Moment hierarchy for the mixed-spin (2, 1/2) Heisenberg model on the two-sublattice simple cubic lattice

Spins 2 (A sites) and 1/2 (B sites) sit on the infinite simple cubic lattice. Its 3D cell has two sites (A, B), and B(0,1,0) is B shifted by (0,1,0) cells. Each cell's six bonds are equivalent, with J = 1: A–B, A–B(0,1,0), A–B(0,0,−1), A–B(−1,1,0), A–B(−1,0,−1), A–B(−1,1,−1).
H = Σ J Sᵢ·Sⱼ counts each bond once, with ħ = 1. Bound the ground-state energy per site, e.

Bounds and proved ranges are rounded outwards (lower ends down, upper ends up). Gaps and percentages come from the printed numbers.

Let c be the mean of ⟨S·S⟩ over the bonds. Then e = 3c. Squares give a first bound. Their four-spin terms cancel by S×S = iS, and an unbonded pair is given its extreme S·S.
Let S be B's spin, and L the sum over A, A(0,−1,0), A(0,0,1), A(1,−1,0), A(1,0,1), A(1,−1,1). For U = −13S − 0.5 L + iS×L and V = 6.5 + S·L,
  0 ≤ U†·U + V² = 169 + 50S·L + L².
On average S·L = 6c and L² ≤ 156, so 300c ≥ −325.
Multiplying by 0.01 gives e ≥ −3.2500.

Any state bounds e from above. These repeat a unit along the given cell vectors, perhaps with commuting or disjoint gates on top, so that interval arithmetic can evaluate them on the infinite lattice.
optimized unit | repeated by | e ≤
two unentangled spins | (1,0,0) (0,1,0) (0,0,1) | −3 + 10⁻⁶
two spins with 6 commuting gates exp(−iθSᶻSᶻ), one a bond, in local axes | (1,0,0) (0,1,0) (0,0,1) | −3.2066
two 8-site clusters | (2,0,0) (1,0,2) (1,−2,0) | −3.1078
one 8-site cluster joined by one 3-site and two 2-site gates | (1,1,1) (1,−1,1) (1,−1,−1) | −3.1437

The matrix ⟨P†Q⟩ over any list of operators is positive semidefinite in every state. A ground state averaged over symmetries keeps its energy, so entries can be equated under translations and 48 point operations, and many vanish or coincide by spin symmetries and time reversal. Optimizing over the remaining entries, or moments, is a semidefinite program, whose dual certificate is verified in interval arithmetic. Lists are centred on A and B, with 1 included, and reach is the sum of an operator's sites' distances from the centre, in bonds. For example, with A, B, B(0,1,0) as sites 0 to 2, the matrix's real part, summed over components, includes
P \ Q | S₀ | S₁ | S₂ | iS₀×S₁ | iS₀×S₂
S₀ | 6 | c | c | −c | −c
S₁ | c | 3/4 | ⟨S₁·S₂⟩ | c | 0
S₂ | c | ⟨S₁·S₂⟩ | 3/4 | 0 | c
iS₀×S₁ | −c | c | 0 | 3 − (1/2)c | 6⟨S₁·S₂⟩ − Re⟨(S₀·S₁)(S₀·S₂)⟩
iS₀×S₂ | −c | 0 | c | 6⟨S₁·S₂⟩ − Re⟨(S₀·S₁)(S₀·S₂)⟩ | 3 − (1/2)c

rung | operators added (how many at each centre) | moments | e ≥ | relative gap to −3.2066 | seconds
1 | Sᵢ to reach 1 (7+7) | 5 | −6.3640 | 98% | <0.1
2 | Sᵢ to reach 3 (63+63) | 35 | −6.3640 | 98% | <0.1
3 | Sᵢ·Sⱼ on bonds to reach 5 (114+114) | 118 | −3.8014 | 19% | 0.2
4 | Sᵢ×Sⱼ on bonds to reach 5 (114+114) | 279 | −3.3681 | 5.0% | 1
5 | rank-2 SᵢSⱼ on bonds to reach 5 (114+114) | 279 | −3.3681 | 5.0% | 2
6 | products of spins two steps apart to reach 2 (99+99) | 662 | −3.2256 | 0.59% | 3
7 | three-spin products to reach 2 (60+60) | 707 | −3.2240 | 0.54% | 3
8 | Sᵢ·Sⱼ on bonds to reach 7 (264+264); rank-2 SᵢSⱼ on bonds to reach 7 (264+264); products of spins two steps apart to reach 4 (513+513); three-spin products to reach 4 (228+228) | 3018 | −3.2216 | 0.47% | 66
Rank 2 is the symmetric traceless part of the tensor product, and pairs two steps apart get all three products. Three-spin products live on connected triples, as Sᵢ(Sⱼ·Sₖ) and Sᵢ·(Sⱼ×Sₖ). The levels of a six-arm star require 6c ≥ −6.5, but rungs 1, 2, 3, 4 and 5 have −12.728, −12.728, −7.603, −6.736 and −6.736. Rung 6 has −6.451. Here and below, a list inherits the bound of any list that it contains, where that is higher than its own solve gave.

Starting from rung 7's −3.2240, each group of operators is either dropped or extended by one shell, and the extensions' gains were used to choose rung 8:
operators | e ≥ if dropped | next reach (how many) | moments | e ≥ if extended
Sᵢ | −3.2336 | 4 (129+129) | 911 | −3.2238
Sᵢ·Sⱼ on bonds | −3.2262 | 7 (264+264) | 927 | −3.2240
Sᵢ×Sⱼ on bonds | −3.2479 | 7 (264+264) | 1135 | −3.2236
rank-2 SᵢSⱼ on bonds | −3.2240 | 7 (264+264) | 1355 | −3.2240
products of spins two steps apart | −3.2289 | 4 (513+513) | 1688 | −3.2231
three-spin products | −3.2256 | 3 (180+180) | 945 | −3.2225
Dropping Sᵢ×Sⱼ on bonds costs most, 0.0239 or 137% of that rung's gap. Of the extensions that were run, that of three-spin products gains most, 0.0015 or 8.6% of that rung's gap. Adding Sᵢ·Sⱼ on bonds gained 2.5626 at first, but only 0.0022 of that is lost by dropping them now.

Rung 8 raises the −3.2500 worked out above to −3.2216, with a separate certificate that isn't printed. So −3.2216 ≤ e ≤ −3.2066, which is 0.2066 to 0.2216 below the unentangled state's −3. Quantum Monte Carlo on 1024 sites at temperature 1/20 gives an uncertified −3.2186 ± 0.0004, 20% of the way from the lower bound to the upper. Minimizing and maximizing a mean under rung 7 and e ≤ −3.2066 bounds it too.
symmetry-averaged mean | rung 8, uncertified | proved range
S·S on A–A(1,0,0) (2 steps) | 3.926 | 3.848 to 3.971
S·S on A–A(1,1,1) (2 steps) | 3.905 | 3.783 to 3.967
S·S on A–B(1,0,0) (3 steps) | −0.932 | −0.995 to −0.861
S·S on A–B(0,−1,0) (3 steps) | −0.928 | −0.983 to −0.865
S·S on A–A(1,1,0) (4 steps) | 3.896 | 3.676 to 3.965